A particle in a polyiamond of 44 triangles

·· ·· ·· ·· ·· ·· ·· ·· ▲A ··
·· ·· ·· ▲B ·· ▲C ▼D ▲E ▼F ··
·· ·· ▲G ▼H ▲I ▼J ▲K ▼L ▲M ··
▼N ▲O ▼P ▲Q ▼R ▲S ▼T ▲U ▼V ▲W
▲X ▼Y ▲Z ▼a ▲b ▼c ▲d ▼e ▲f ··
·· ·· ▼g ▲h ▼i ▲j ▼k ▲l ▼m ▲n
·· ·· ·· ▼o ·· ▼p ·· ▼q ▲r ··

These equilateral triangles of side 1 are joined along their common edges. Bound the lowest eigenvalue λ₁ of the continuum −∇² with hard walls. Is the uncorrected Crouzeix–Raviart level a lower bound?

Bounds are rounded outwards (lower ones down, upper ones up), and the tabulated levels μ are rounded down. Gaps and percentages come from the printed numbers.

The area is 11√3, so Faber–Krahn gives λ₁ ≥ 0.9535. Along the three lattice directions, chord lengths ℓ are at most (6, 6, 5) in S and c; (6, 5, 5) in R and T; (6, 5, 4) in I, K, b and d. Each chord costs at least π²/ℓ², |∇ψ|² is 2/3 of the three squared derivatives' sum, and no triangle, listed or not, has a smaller Σ1/ℓ² than the first, so λ₁ ≥ (2π²/3)(1/36 + 1/36 + 1/25) ≥ 0.6287.

Crouzeix–Raviart functions are linear on each triangle and match only at edge midpoints. Their lowest level μ obeys μu = 16u − 4s, where s sums u over the other edges of an edge's two triangles. By Collatz–Wielandt, the largest s/u for any positive u on the 53 inner edges bounds μ from below:

edge | u | s | s/u ≤
AF | 3 | 11 | 3.667
BH | 19 | 25 + 43 = 68 | 3.579
CD | 12 | 31 + 13 = 44 | 3.667
CJ | 31 | 12 + 51 + 51 = 114 | 3.678
DE | 13 | 12 + 11 + 25 = 48 | 3.693
EF | 11 | 3 + 13 + 25 = 41 | 3.728
EL | 25 | 13 + 11 + 44 + 25 = 93 | 3.720
GH | 25 | 19 + 31 + 43 = 93 | 3.720
GP | 31 | 25 + 35 + 55 = 115 | 3.710
HI | 43 | 19 + 25 + 51 + 66 = 161 | 3.745
IJ | 51 | 31 + 43 + 66 + 51 = 191 | 3.746
IR | 66 | 43 + 51 + 72 + 80 = 246 | 3.728
JK | 51 | 31 + 51 + 44 + 64 = 190 | 3.726
KL | 44 | 25 + 51 + 64 + 25 = 165 | 3.750
KT | 64 | 51 + 44 + 78 + 64 = 237 | 3.704
LM | 25 | 25 + 44 + 23 = 92 | 3.680
MV | 23 | 25 + 43 + 18 = 86 | 3.740
NO | 17 | 35 + 28 = 63 | 3.706
OP | 35 | 31 + 17 + 28 + 55 = 131 | 3.743
OY | 28 | 17 + 35 + 17 + 35 = 104 | 3.715
PQ | 55 | 31 + 35 + 72 + 68 = 206 | 3.746
QR | 72 | 66 + 55 + 68 + 80 = 269 | 3.737
Qa | 68 | 55 + 72 + 55 + 71 = 253 | 3.721
RS | 80 | 66 + 72 + 78 + 84 = 300 | 3.750
ST | 78 | 64 + 80 + 84 + 64 = 292 | 3.744
Sc | 84 | 80 + 78 + 79 + 76 = 313 | 3.727
TU | 64 | 64 + 78 + 43 + 55 = 240 | 3.750
UV | 43 | 23 + 64 + 55 + 18 = 160 | 3.721
Ue | 55 | 64 + 43 + 61 + 37 = 205 | 3.728
VW | 18 | 23 + 43 = 66 | 3.667
XY | 17 | 28 + 35 = 63 | 3.706
YZ | 35 | 28 + 17 + 55 + 31 = 131 | 3.743
Za | 55 | 68 + 35 + 31 + 71 = 205 | 3.728
Zg | 31 | 35 + 55 + 24 = 114 | 3.678
ab | 71 | 68 + 55 + 79 + 64 = 266 | 3.747
bc | 79 | 84 + 71 + 64 + 76 = 295 | 3.735
bi | 64 | 71 + 79 + 41 + 47 = 238 | 3.719
cd | 76 | 84 + 79 + 61 + 60 = 284 | 3.737
de | 61 | 55 + 76 + 60 + 37 = 228 | 3.738
dk | 60 | 76 + 61 + 46 + 40 = 223 | 3.717
ef | 37 | 55 + 61 + 20 = 136 | 3.676
fm | 20 | 37 + 25 + 12 = 74 | 3.700
gh | 24 | 31 + 41 + 18 = 90 | 3.750
hi | 41 | 64 + 24 + 18 + 47 = 153 | 3.732
ho | 18 | 24 + 41 = 65 | 3.612
ij | 47 | 64 + 41 + 46 + 25 = 176 | 3.745
jk | 46 | 60 + 47 + 25 + 40 = 172 | 3.740
jp | 25 | 47 + 46 = 93 | 3.720
kl | 40 | 60 + 46 + 25 + 19 = 150 | 3.750
lm | 25 | 20 + 40 + 19 + 12 = 91 | 3.640
lq | 19 | 40 + 25 + 6 = 71 | 3.737
mn | 12 | 20 + 25 = 45 | 3.750
qr | 6 | 19 | 3.167

So μ ≥ 16 − 4×15/4 = 1, from KL, RS, TU, gh, kl and mn. Liu's bound 1/λ₁ ≤ 1/μ + (0.1893h)² allows for what such functions miss on triangles of side h. With h = 1 it gives λ₁ ≥ 0.9654. From above, take a continuous piecewise linear ψ with these values on the lattice with h = 1/2, where dots lie on the wall:

                                     ·
                                   ·   ·
                 ·       ·   ·   ·   0   ·
               ·   ·   ·   3   3   1   ·
             ·   2   ·   6   7   5   ·
           ·   5   8  10  11  10   5   ·
 ·   ·   ·   7  12  15  16  15  10   5   ·
   ·   2   7  13  17  19  18  14   8   2   ·
     ·   5  11  16  20  20  17  11   ·   ·   ·
   ·   2   7  12  17  18  17  13   6   ·
 ·   ·   ·   6  11  14  14  12   8   4   ·
           ·   5   7   8   8   6   4   1   ·
             ·   2   ·   3   ·   2   ·   ·   ·
               ·   ·   ·   ·   ·   0   ·
                 ·       ·       ·   ·   ·

With Σψ² = 7013 and Σψψ′ = 19284 over neighbouring pairs, λ₁ ≤ 32(21039 − 19284)/(21039 + 19284) ≤ 1.393. On finer meshes, the same two methods give:

h | edges | μ | lower | upper | gap/upper | time
1/2 | 238 | 1.196 | 1.183 | 1.381 | 14% | 20 ms
1/4 | 1004 | 1.24397 | 1.2405 | 1.3155 | 5.7% | 20 ms
1/8 | 4120 | 1.2633 | 1.2624 | 1.2923 | 2.3% | 80 ms
1/16 | 16688 | 1.2714 | 1.2711 | 1.2834 | 0.96% | 1.0 s (also bounding λ₂ to λ₅)

Given λ₂ ≥ 2.95 from the last mesh, Lehmann–Goerisch with 4193 quartic functions narrows this to 1.277196 ≤ λ₁ ≤ 1.277246.

At h = 1, μ ≈ 1.080. With λ₁ ≈ 1.2772, and from h = 1 to 1/16, μ/λ₁ − 1 is −15%, −6.4%, −2.6%, −1.1% and −0.45%. So μ isn't seen to exceed λ₁ on these meshes, though only Liu's term guarantees a bound. That term accounts for 14% of the slack at h = 1/2 and 4.9% at 1/16.